Effective mass along ∇x from the ground state's density, in a hexagonal lattice with space group P622

In the infinite continuum, H = −∇² + (∇²√ρ)/√ρ has ground state √ρ, where

ρ = 1 − 0.5 C₁ − 0.15 C₂ + 0.08 C₃
C₁ = cos z
C₂ = [cos x + cos y + cos(x − y)] cos z
C₃ = [cos(3x − 2y) − cos(3x − y) − cos(2x − 3y) + cos(2x + y) + cos(x − 3y) − cos(x + 2y)] sin z

The coordinates are the phases of the reciprocal basis vectors, in which ∇² = ∂x² + ∂x∂y + ∂y² + 1.5∂z². For small k along ∇x the lowest band is φ|k|². Bound φ = m/m*, which is also a mean-field condensate's superfluid fraction at this density.

Bounds and percentage ranges are rounded outwards (lower limits down, upper ones up). Percentages come from the printed numbers.

For periodic u, the state √ρ exp(iκ(x + u)) has energy κ²J, where J = ⟨ρ|∇(x + u)|²⟩ is a mean over the cell. The best u is exact to order κ², so φ = min J. Subdividing the cell proves 0.04 ≤ ρ ≤ 1.96, so φ ≥ 0.04. By Cauchy–Schwarz, any conserved current also gives a lower bound. A uniform one gives φ ≥ 1/⟨1/ρ⟩ ≥ 0.78. At fixed x, ρ averages to 1, so no u(x) improves on φ ≤ 1.

Any u has a residual r = ∇·ρ∇(x + u), and correcting it would lower J by exactly ⟨r (−∇·ρ∇)⁻¹ r⟩. Replacing ρ there by its extremes puts the minimum between J − R/0.04 and J − R/1.96, where R = ⟨r (−∇²)⁻¹ r⟩. These 30 waves are needed, with −∇²f = tf:

wave | t | mean square
f₁ = sin x cos z | 2.5 | 1/4
f₂ = sin y cos z + sin(x − y) cos z | 2.5 | 1/2
f₃ = sin(3x − y) sin z − sin(2x + y) sin z | 8.5 | 1/2
f₄ = sin(3x − 2y) sin z − sin(x + 2y) sin z | 8.5 | 1/2
f₅ = sin(2x − 3y) sin z + sin(x − 3y) sin z | 8.5 | 1/2
f₆ = sin y + sin(x − y) | 1 | 1
f₇ = sin(3x − 2y) + sin(x + 2y) | 7 | 1
f₈ = sin(2x − 3y) − sin(x − 3y) | 7 | 1
f₉ = sin y cos 2z + sin(x − y) cos 2z | 7 | 1/2
f₁₀ = sin(2x − y) sin 2z − sin(x + y) sin 2z | 9 | 1/2
f₁₁ = sin(4x − 2y) + sin(2x + 2y) | 12 | 1
f₁₂ = sin(3x − y) sin 2z − sin(2x + y) sin 2z | 13 | 1/2
f₁₃ = sin(3x − 2y) sin 2z − sin(x + 2y) sin 2z | 13 | 1/2
f₁₄ = sin(3x − 2y) cos 2z + sin(x + 2y) cos 2z | 13 | 1/2
f₁₅ = sin(2x − 3y) cos 2z − sin(x − 3y) cos 2z | 13 | 1/2
f₁₆ = sin 4y + sin(4x − 4y) | 16 | 1
f₁₇ = sin(4x − 2y) sin 2z − sin(2x + 2y) sin 2z | 18 | 1/2
f₁₈ = sin(4x − 2y) cos 2z + sin(2x + 2y) cos 2z | 18 | 1/2
f₁₉ = sin(4x − y) sin 2z − sin(3x + y) sin 2z | 19 | 1/2
f₂₀ = sin(5x − y) + sin(4x + y) | 21 | 1
f₂₁ = sin(5x − 4y) + sin(x + 4y) | 21 | 1
f₂₂ = sin 4y cos 2z + sin(4x − 4y) cos 2z | 22 | 1/2
f₂₃ = sin 5x | 25 | 1/2
f₂₄ = sin(6x − 3y) + sin(3x + 3y) | 27 | 1
f₂₅ = sin(5x − y) cos 2z + sin(4x + y) cos 2z | 27 | 1/2
f₂₆ = sin(5x − 4y) cos 2z + sin(x + 4y) cos 2z | 27 | 1/2
f₂₇ = sin(6x − 2y) + sin(4x + 2y) | 28 | 1
f₂₈ = sin 5x cos 2z | 31 | 1/4
f₂₉ = sin(6x − 3y) cos 2z + sin(3x + 3y) cos 2z | 33 | 1/2
f₃₀ = sin(6x − 2y) cos 2z + sin(4x + 2y) cos 2z | 34 | 1/2

∇x·∇C₁ = 0, ∇x·∇C₂ = −f₁ − 0.5 f₂ and ∇x·∇C₃ = 2.5 f₃ − 2 f₄ + 0.5 f₅. So u = 0 has r = 0.15 f₁ + 0.075 f₂ + 0.2 f₃ − 0.16 f₄ + 0.04 f₅ and R = 0.15²×(1/4)/2.5 + 0.075²×(1/2)/2.5 + 0.2²×(1/2)/8.5 + 0.16²×(1/2)/8.5 + 0.04²×(1/2)/8.5 ≈ 0.007328, giving 0.8168 ≤ φ ≤ 0.9963. Next vary u in f₃.

−∇·(C₁∇f₃) = 5 f₁₂
−∇·(C₂∇f₃) = (15/8) f₁₀ + (19/8) f₁₃ + 3 f₁₇ + (25/8) f₁₉
−∇·(C₃∇f₃) = (1/8) f₆ − (7/8) f₇ − (7/8) f₈ − (7/8) f₉ + (3/2) f₁₁ + (13/8) f₁₄ + (13/8) f₁₅ + 2 f₁₆ − (9/4) f₁₈ − (21/8) f₂₀ − (21/8) f₂₁ − (11/4) f₂₂ + (25/4) f₂₃ + (27/8) f₂₄ + (27/8) f₂₅ + (27/8) f₂₆ − (7/2) f₂₇ − (31/4) f₂₈ − (33/8) f₂₉ + (17/4) f₃₀

With coefficient c₃, J = 1 − 0.2 c₃ + 4.25 c₃². Near its minimum, u = 0.024 f₃ has J ≈ 0.998 and
r = 0.15 f₁ + 0.075 f₂ − 0.004 f₃ − 0.16 f₄ + 0.04 f₅ − 0.00024 f₆ + 0.00168 f₇ + 0.00168 f₈ + 0.00168 f₉ + 0.00675 f₁₀ − 0.00288 f₁₁ + 0.06 f₁₂ + 0.00855 f₁₃ − 0.00312 f₁₄ − 0.00312 f₁₅ − 0.00384 f₁₆ + 0.0108 f₁₇ + 0.00432 f₁₈ + 0.01125 f₁₉ + 0.00504 f₂₀ + 0.00504 f₂₁ + 0.00528 f₂₂ − 0.012 f₂₃ − 0.00648 f₂₄ − 0.00648 f₂₅ − 0.00648 f₂₆ + 0.00672 f₂₇ + 0.01488 f₂₈ + 0.00792 f₂₉ − 0.00816 f₃₀.
Then R ≈ 0.00514 (its largest parts being 44% from f₁, 29% from f₄ and 22% from f₂), so 0.86 ≤ φ ≤ 1.00. The best u has the symmetry of ∇x·∇ρ, and all such waves up to a cutoff give:

symmetrized waves in u | J ≤ | φ ≥ | φ ≤ | width/(1 − φ) | time
26 with t ≤ 8.5 | 0.9922 | 0.9849 | 0.9920 | 86% | 10 ms
59 with t ≤ 14.5 | 0.9919 | 0.9898 | 0.9919 | 25% | 10 ms
135 with t ≤ 26.5 | 0.99180 | 0.99110 | 0.99178 | 8.3% | 24 ms
303 with t ≤ 44.5 | 0.991759 | 0.991715 | 0.991758 | 0.52% | 57 ms

So 1.008310 ≤ m*/m ≤ 1.008355. The table's percentages take 1 − φ as 0.008242. Second order in ρ − 1 gives 1 − 0.007328, which is provably too high, by 11% to 12% of 1 − φ. Along ∇z, φ lies in [0.84367, 0.84377], so that direction is heavier.

Changing the modulation gives:

ρ | second order | certified φ
1 − 0.25 C₁ − 0.075 C₂ + 0.04 C₃ | 0.99817 | [0.99812, 0.99813]
1 − 0.15 C₂ + 0.08 C₃ | 0.99267 | [0.99257, 0.99258]
1 − 0.5 C₁ + 0.08 C₃ | 0.99605 | [0.99574, 0.99575]
1 − 0.5 C₁ − 0.15 C₂ | 0.99663 | [0.99594, 0.99597]